Temple's bound by hand for the lowest Pᵉ level of charges −3, −1, +6 with masses 4, 1, ∞

Particles 1, 2 and 3 have charges −3, −1, +6 and masses 4, 1, ∞, and move in continuous space. With ħ = 1,
H = p₁²/8 + p₂²/2 − 18/r₁ − 6/r₂ + 3/r₁₂,
where r₁ and r₂ are measured from particle 3.
The Pᵉ sector has L = 1 and even parity. It has no s orbitals, so its continuum starts at E∞ = −162, the 2p energy of the pair (1, 3). Enclose its lowest level E₁ with a single exponential, relative to the binding energy B = E∞ − E₁.

Bounds are rounded outwards (lower ones down, upper ones up). Gaps and the final percentages come from the printed numbers.

The next level. Removing the positive term 3/r₁₂ lowers the first levels to −166.5 (2p2p), −164 (2p3p), −163.125 (2p4p) and −162.72 (2p5p). On 2p2p, 2p3p and 2p4p, r₁₂ has the matrix D ≈ [0.8368, −0.2941, −0.1229; −0.2941, 2.085, −0.6264; −0.1229, −0.6264, 3.834], and by Cauchy–Schwarz 1/r₁₂ is at least the operator that is D⁻¹ on them and 0 elsewhere (Bazley's projection). Adding 3D⁻¹ to their energies gives [−162.6689, 0.6071, 0.2220; 0.6071, −162.3907, 0.2824; 0.2220, 0.2824, −162.2893], with eigenvalues −163.1526, −162.5050 and −161.6912. 2p5p and the higher states stay put, so, rounding down, E₂ ≥ −162.72. With no level in between, (H − E₁)(H + 162.72) ≥ 0, which is Temple's E₁ ≥ ⟨H⟩ − σ²/(−162.72 − ⟨H⟩) for a state with ⟨H⟩ < −162.72 and variance σ².

An uncorrelated function. Take φ = A exp(−36r₁ − 1.4r₂), with wⱼ = xⱼ + iyⱼ, A = w₁z₂ − z₁w₂ and θᵢ the angle at particle i:
Hφ/φ = −162.98 − 3.2/r₂ + 3/r₁₂.
Here ⟨1/r₂⟩ = 0.7 and ⟨1/r₁₂⟩ ≈ 0.698950, so ⟨H⟩ ≈ −162.980000 − 2.240000 + 2.096850 = −163.12315. Also ⟨1/r₁₂²⟩ ≈ 0.650449, ⟨1/r₂²⟩ = 49/75 and ⟨1/(r₂r₁₂)⟩ ≈ 0.650680. The covariances of 1/r₂ and 1/r₁₂ are
[0.163333, 0.161415; 0.161415, 0.161918].
Weighted by the coefficients in Hφ/φ, the diagonal gives 1.67253 + 1.45726 and the cross terms −3.09917, so σ² ≈ 0.03062. Subtracting 0.03062/0.40315 gives −163.1992 ≤ E₁ ≤ −163.12315.

For scale, a separate calculation with 111 Hylleraas terms gives −163.1291093 ≤ E₁ ≤ −163.1291058, whose upper end gives B ≈ 1.13. These are several choices of exp(−αr₁ − βr₂ + γr₁₂), some tuned on a coarse grid:
choice | α, β, γ | E₁ ≤ | σ² | E₁ ≥ | gap/B
hydrogenic | 36, 3, 0 | −162.0302 | 6.51 | none, as ⟨H⟩ > −162.72 | –
tuned for ⟨H⟩ at γ = 0 | 36, 1.6, 0 | −163.12469 | 0.0409 | −163.2258 | 0.089
tuned for Temple at γ = 0 | 36, 1.4, 0 | −163.12315 | 0.03062 | −163.1992 | 0.067
tuned for ⟨H⟩ | 36, 1.6, 0.1 | −163.1281 | 0.135 | −163.459 | 0.29
tuned for Temple | 36, 1.4, 0 | −163.12315 | 0.03062 | −163.1992 | 0.067
exact cusps | 36, 3, 1.2 | −162.9111 | 23.15 | −285 | 110

One more term, ψ = (1 + t f) A exp(−36r₁ − 1.4r₂), with t chosen for the lower bound:
f | t | E₁ ≤ | σ² | E₁ ≥ | gap/B
r₁₂ | 0.014 | −163.12164 | 0.0279 | −163.1912 | 0.062
r₁₂² | 0.0021 | −163.1223 | 0.0298 | −163.1964 | 0.066
r₁r₂ cos θ₃ | −0.0042 | −163.1231 | 0.02951 | −163.1964 | 0.065
r₂ | −0.049 | −163.12743 | 0.02802 | −163.1963 | 0.061
(r₁₂ − r₂) | 0.016 | −163.12319 | 0.0266 | −163.1892 | 0.058
The table leaves out f = (r₁ − r₂)², r₁r₂, r₁ and r₂², each of which removes under 3% of the lower bound's error. For f = (r₁₂ − r₂), in Lehmann's form, E₁ ≥ −162.72 + ‖(H + 162.72)ψ‖²/⟨ψ|H + 162.72|ψ⟩ ≈ −162.72 − (0.19315 − 0.51198t + 16.456t²)/(0.40315 + 0.0059596t − 0.12602t²), which at t = 0.016 is at least −163.1892.

Measured from −163.1291058, that function's upper bound is 0.52% of B higher and its lower bound 5.3% lower, against 300% without repulsion. Bazley's small matrix itself gives E₁ ≥ −163.153, which is 2.1% lower, and so beats every Temple bound from these one- and two-term functions.